Five electrons on a sphere

Five electrons move on a continuous sphere of radius R = 1.5 bohr. In units of R and ħ²/mR², and with angular momenta l, H = Σ½lᵢ² + ΣV over ten pairs, with V = 1.5/r along the chord r. E is the lowest level of symmetry ²D°.

Bounds are rounded outwards (lower ones down, upper ones up); a tiny safety margin can shift even round values. Gaps come from the printed numbers.

Shells l = 0, 1, 2, 3, … have energies 0, 1, 3, 6, … This symmetry first occurs in the configuration s²p³, and has 1, 5, 3, 2, 8, 12, 19, … multiplets at kinetic energies 3, 6, 7, 8, 9, 10, 11, … So r ≤ 2 gives E ≥ 3 + 10 × 0.75 = 10.5.

In Legendre polynomials 1/r = ΣPₖ and r = 4/3 − (4/5)P₁ − (4/21)P₂ − … By exchange symmetry and angular momentum J, that state and the first of some other symmetries have these numbers of pairs.
pair | J | ⟨1/r⟩ = ⟨P₀⟩ + ⟨P₁⟩ + … | ⟨r⟩ | ²D° | ²P° | ⁴S° | ²Dᵉ
s², symmetric | 0 | 1 | 4/3 | 1 | 1 | 1 | 0
sp, antisymmetric | 1 | 1 − 1/3 = 2/3 | 8/5 | 9/2 | 9/2 | 9/2 | 3
sp, symmetric | 1 | 1 + 1/3 = 4/3 | 16/15 | 3/2 | 3/2 | 3/2 | 1
p², antisymmetric | 1 | 1 + 0 − 1/5 = 4/5 | 48/35 | 3/2 | 3/2 | 3 | 3
p², symmetric | 0 | 1 + 0 + 2/5 = 7/5 | 44/35 | 0 | 2/3 | 0 | 1/3
p², symmetric | 2 | 1 + 0 + 1/25 = 26/25 | 232/175 | 3/2 | 5/6 | 0 | 8/3
For ²D°, first order is 3 + 1.5 × (1.0000 + 3.0000 + 2.0000 + 1.2000 + 1.5600), so E ≤ 16.141. Bazley's V ≥ Π(ΠV⁻¹Π)⁻¹Π, with Π projecting on this configuration, puts 1/⟨r⟩ for ⟨1/r⟩, giving 3 + 1.5 × (0.7500 + 2.8125 + 1.4063 + 1.0938 + 1.1315) ≈ 13.791, but the untouched levels start at 6, so only that much is proved.

Projecting V + c on all products under a kinetic cut leaves the others above cut − 10c. For example 1/(V + 0.4) ≈ 0.639 − 0.306P₁ − 0.110P₂ − 0.0557P₃ − … Against Rayleigh–Ritz there, relative to the Coulomb shift 12.3:
cut | multiplets | c | lower | upper | gap | time
8 | 9 | 0 | 8.000 | 15.682 | 62% | 40 ms
10 | 19 | 0 | 10.000 | 15.493 | 45% | 80 ms
13 | 54 | 0 | 13.000 | 15.389 | 19% | 0.19 s
16 | 131 | 0 | 14.977 | 15.326 | 2.8% | 0.49 s
20 | 303 | 0.4 | 15.040 | 15.298 | 2.1% | 2.4 s
At the last cut c = 0 would give 15.022. Altogether 15.040 ≤ E ≤ 15.298. In the trial state's main configurations, the projected (and trial) state has weight 0.909 (0.870) in s²p³, 0.055 (0.069) in sp³d, 0.013 (0.017) in s²pd², 0.008 (0.014) in s²p²f and 0.006 (0.012) in p³d², and its pairs average P₁ ≈ −0.147 (−0.151), P₂ ≈ −0.053 (−0.062) and P₃ ≈ −0.004 (−0.009).

The same method encloses those other symmetries' lowest levels.
symmetry | first in | first order | lowest level | against E
²P° | s²p³ | 3 + 1.5 × (1.0000 + 3.0000 + 2.0000 + 1.2000 + 0.9333 + 0.8667) ≈ 16.500 | [15.13, 15.54] | order undecided
⁴S° | s²p³ | 3 + 1.5 × (1.0000 + 3.0000 + 2.0000 + 2.4000) ≈ 15.600 | [14.71, 14.97] | 0.070 to 0.588 below
²Dᵉ | sp⁴ | 4 + 1.5 × (2.0000 + 1.3333 + 2.4000 + 0.4667 + 2.7733) ≈ 17.460 | [15.98, 16.30] | 0.682 to 1.260 above